Stark shift of pyrimidine-5-carbaldehyde at 5 kV/cm

Treat pyrimidine-5-carbaldehyde (SMILES O=Cc1cncnc1), with the dihedral C–C–C–O near 0°, as a rigid rotor with principal axes a, b and c, ignoring nuclear spin and any torsion or inversion (whose tunnelling can average away a component of a real dipole). Its calculated dipole (B3LYP/def2-SVPD) is 0.61 D along the a axis and 1.7 D along the b axis. With no angular momentum about the field, a state is a function of the field's direction n = (x, y, z) in the frame (a, b, c). In GHz, with its rounded rotational constants, a coupling of 0.5034 per D·kV/cm and L = −i n×∇ on the unit sphere,

H = 5.56 L_x² + 1.6 L_y² + 1.24 L_z² − 1.54x − 4.28y.

Bound its lowest eigenvalue E, and how well 5 kV/cm orients the dipole. All claims are about this model, not about experiment.

Bounds, including derived ones and any figure marked "at least", are rounded outwards (lower ones down, upper ones up), and the field term's minimum is rounded down. Gaps and percentages come from the printed bounds.

The field term alone gives E ≥ −4.54863. To use the kinetic energy, take Barta's bound E ≥ min Hψ/ψ with ψ = exp(k·n). The linear part of this local energy is (2.84k_x − 1.54)x + (6.8k_y − 4.28)y, when k_z = 0, and the rest is −5.56(n×k)_x² − 1.6(n×k)_y² − 1.24(n×k)_z². Cancelling the linear part, with k ≈ (0.542, 0.629, 0), proves E ≥ −2.68. The better choice k = (0.3, 0.45, 0) has

Hψ/ψ ≈ −0.688x − 1.22y − 0.2511x² + 0.3348xy − 0.1116y² − 1.2699z².

Add 1.27(x² + y² + z² − 1), which is zero, and complete the squares:

1.019(x + 0.1643y − 0.3376)² + 1.131(y − 0.4894)² + 0.0001z² − 1.657.

Done in exact fractions, this gives E ≥ −1.658.

From above, k = (0.43, 0.57, 0) has |⟨n⟩| = coth 2|k| − 1/(2|k|) = 0.421733, with |k| = 0.714003, and energy (0.421733/0.714003)(1.42·0.43² + 3.4·0.57² − 1.54·0.43 − 4.28·0.57). Hence E ≤ −1.024.

For a convergent ladder, keep the spherical harmonics up to J, and within the rest replace the field term by its minimum, about −4.54863. That lowers H and leaves only shell J + 1 coupled; higher shells lie above 1.24(J + 2)(J + 3) − 4.54863. At J = 0 the coupled levels solve E = −1.54²/[3(−1.709 − E)] − 4.28²/[3(2.251 − E)], the rest of shell 1 lies at 2.611, and the bound is the least of all these.

J | lower | Ritz (upper) | gap/|E| | time
0 | −2.5 | 0 | 241% | 7 ms
1 | −1.060 | −0.990 | 6.7% | 5 ms
2 | −1.03723 | −1.03640 | 0.080% | 5 ms
3 | −1.0370568 | −1.0370521 | 0.00045% | 5 ms
4 | −1.0370562 | −1.0370561 | 9.6×10⁻⁶% | 8 ms

So the exponentials miss E by 60% from below and 1.3% from above, and the ladder passes them at J = 1 and J = 2. Second-order perturbation theory, −(1.54²/2.84 + 4.28²/6.8)/3 = −1.176, is too low by at least 0.13. Harmonic libration about the field, with quanta 3.359 and 6.816, gives half their sum less 4.54863, or 0.539, too high by at least 1.5. Taken alone, the dipole along a gives [−0.26103, −0.26102] and the dipole along b gives [−0.83141, −0.83140]; their sum is too low by at least 0.055.

E is concave in the field, and its slope against the relative field is −√(1.54² + 4.28²)⟨cos⟩, for the angle between dipole and field. At 4.95 and 5.05 kV/cm it is at least −1.01849 and −1.05575, against at most −1.03705 midway. So (−1.01849 + 1.03705)/0.01 ≤ √(1.54² + 4.28²)⟨cos⟩ ≤ (−1.03705 + 1.05575)/0.01, and for pyrimidine-5-carbaldehyde ⟨cos⟩ lies in [0.4080, 0.4112]. The last Ritz state has ⟨n⟩ = (0.257, 0.343, 0), uncertified, for a dipole along (0.339, 0.941, 0). The next eigenvalue of this H, 2.84 above E without a field, lies in [2.524635, 2.524637] by the last row's matrices, which is 3.56169 to 3.56170 above it.

Gaps and ratios use the printed bounds unless stated. Intermediate decimals and uncertified values are each rounded from full precision, but the libration estimate uses the printed ones. The comparisons with E use the table's best bounds, which are tighter than the worked exponentials'.